Delsarte–Yudin bounds for 25 particles on the sphere S² with the double-Gaussian potential exp(−0.6r²) − 0.25 exp(−0.15r²)

N = 25 classical particles lie on the unit sphere in ℝ³, and r is the chord between two. The energy E sums exp(−0.6r²) − 0.25 exp(−0.15r²) over all 300 pairs, and E₀ is its minimum. Particles may coincide.

Bounds, including those on the energy's second difference in N, are rounded outwards (lower ones down, upper ones up). Gaps and the slack on the trial come from the printed bounds, and shares of the slack are rounded so that they add up.

Write exp(−0.6r²) − 0.25 exp(−0.15r²) as f(t), with t = x·y = 1 − r²/2. The zonal polynomials of S² are P₁ = t, P₂ = (3t² − 1)/2, P₃ = (5t³ − 3t)/2, P₄ = (35t⁴ − 30t² + 3)/8, P₅ = (63t⁵ − 70t³ + 15t)/8, … By the addition theorem, each structure factor S_k = 1 + (2/25) Σ_pairs P_k(t) is a sum of squares. For h = Σ c_k P_k,
E = 312.5 c₀ − 12.5 h(1) + Σ_pairs (f − h) + 12.5 Σ_(k≥1) c_k S_k,
so E₀ ≥ 312.5 c₀ − 12.5 h(1) if h ≤ f and c₁, c₂, … ≥ 0. Numerically f = 0.191 + 0.360 P₁ + 0.154 P₂ + 0.0372 P₃ + 0.00633 P₄ + 0.000838 P₅ + (9.07×10⁻⁵) P₆ + (8.33×10⁻⁶) P₇ + (7×10⁻⁷) P₈ + … No coefficient with 1 ≤ k ≤ 20 is below −10⁻⁵.

Linear programs find h, and interval arithmetic proves h ≤ f. The dual optimum (uncertified) gives a particle w partners at each contact point t, and its first negative S_k shows the least degree worth trying next.
degree | t (w) with w ≥ 0.01 | f(t) | lower bound | next S_k ≤ −0.002 (k ≤ 30) | seconds
1 | −0.042 (24) | 0.104 | 31.0 | S₂ = −11 | 0.02
2 | −1 (6), 0.275 (18) | −0.046, 0.218 | 45.67 | S₃ = −11 | 0.02
3 | −0.599 (11.9), 0.504 (12.1) | −0.008, 0.336 | 49.733 | S₄ = −7.4 | 0.03
4 | −1 (2.6), −0.331 (12.1), 0.605 (9.3) | −0.046, 0.035, 0.4 | 50.2061 | S₅ = −7.2 | 0.03
5 | −0.791 (6.4), −0.07 (10.4), 0.674 (7.2) | −0.03, 0.096, 0.45 | 50.26796 | S₆ = −4.6 | 0.03
7 | −0.886 (3.6), −0.446 (7), 0.167 (7.8), 0.72 (5.6) | −0.038, 0.014, 0.173, 0.485 | 50.272619 | S₁₁ = −2.4 | 0.03
11 | −0.896 (3.3), −0.514 (5.5), −0.22 (2.7), 0.194 (7.1), 0.722 (5.5) | −0.039, 0.004, 0.058, 0.184, 0.486 | 50.272623 | S₁₂ = −0.50 | 0.04
15 | −0.905 (2.9), −0.64 (2.2), −0.415 (5.2), 0.061 (4.3), 0.267 (4), 0.725 (5.4) | −0.039, −0.013, 0.02, 0.135, 0.214, 0.489 | 50.272625 | S₂₀ = −0.018 | 0.06
30 | −0.906 (2.8), …, 0.048 (3.4), 0.155 (1.7), 0.28 (3.2), 0.725 (5.4) | −0.04, …, 0.131, 0.169, 0.22, 0.489 | 50.272625 | – | 0.07

The best of 300 descents has, numerically, the point group C2, 13 kinds of site and the Delaunay coordinations 5 (×12), 6 (×13), with t from −0.998 to 0.787. Its S_k start 0, 6×10⁻⁹, 5×10⁻⁷, 5.5×10⁻⁵, 0.0030, 0.056, 0.30, 1.9. Its verified energy gives 50.272625 ≤ E₀ ≤ 50.272765. Random positions average 57.262, so the correlation energy (the amount that the upper bound saves) is 6.989. Relative to the correlation energy, the gap is 276% at degree 1, 66% at 2, 7.7% at 3, 0.95% at 4, 0.069% at 5, 0.0021% at 7, 0.0020% at 11, 0.0020% at 15 and 0.0020% at 30.

A short certificate is exactly
h = 0.1908714 + 0.360164 P₁ + 0.154458 P₂ + 0.037229 P₃ + 0.006332 P₄ + 0.000836 P₅ + 0.000089 P₆ + 0.000007 P₇,
with h ≤ f proved on 10 subintervals. It has h(1) = 0.7499864 against f(1) = 0.75, so E₀ ≥ 50.272482. Its slack on the trial is 0.000283. From unrounded values, the S_k supply 44.3% of that, including S₅ (11.2%), S₆ (22.0%) and S₇ (9.5%). The table shares out the rest, assigning the trial's pairs to the nearest local minimum of f − h.
t | P₁, P₂, P₃, P₄, P₅, P₆, P₇ | f | h | pairs | share of slack
−0.81 | −0.81, 0.484, −0.114, −0.202, 0.386, −0.404, 0.277 | −0.0313012 | −0.0313012 | 106 | 7.6%
0.156 | 0.156, −0.463, −0.225, 0.286, 0.26, −0.164, −0.27 | 0.1691224 | 0.1691220 | 119 | 23.7%
0.741 | 0.741, 0.324, −0.094, −0.365, −0.411, −0.255, 0.002 | 0.5015499 | 0.5015491 | 75 | 24.4%

The same h gives E₀ ≥ 0.0954357N² − 0.3749932N for every N.
N | lower | upper
23 | 41.860641 | 41.861021
24 | 45.971126 | 45.971268
25 | 50.272482 | 50.272765
26 | 54.764710 | 54.764899
27 | 59.447808 | 59.448034
With the best bounds for 25, this puts E₀(26) − 2E₀(25) + E₀(24) between 0.19030 and 0.19092.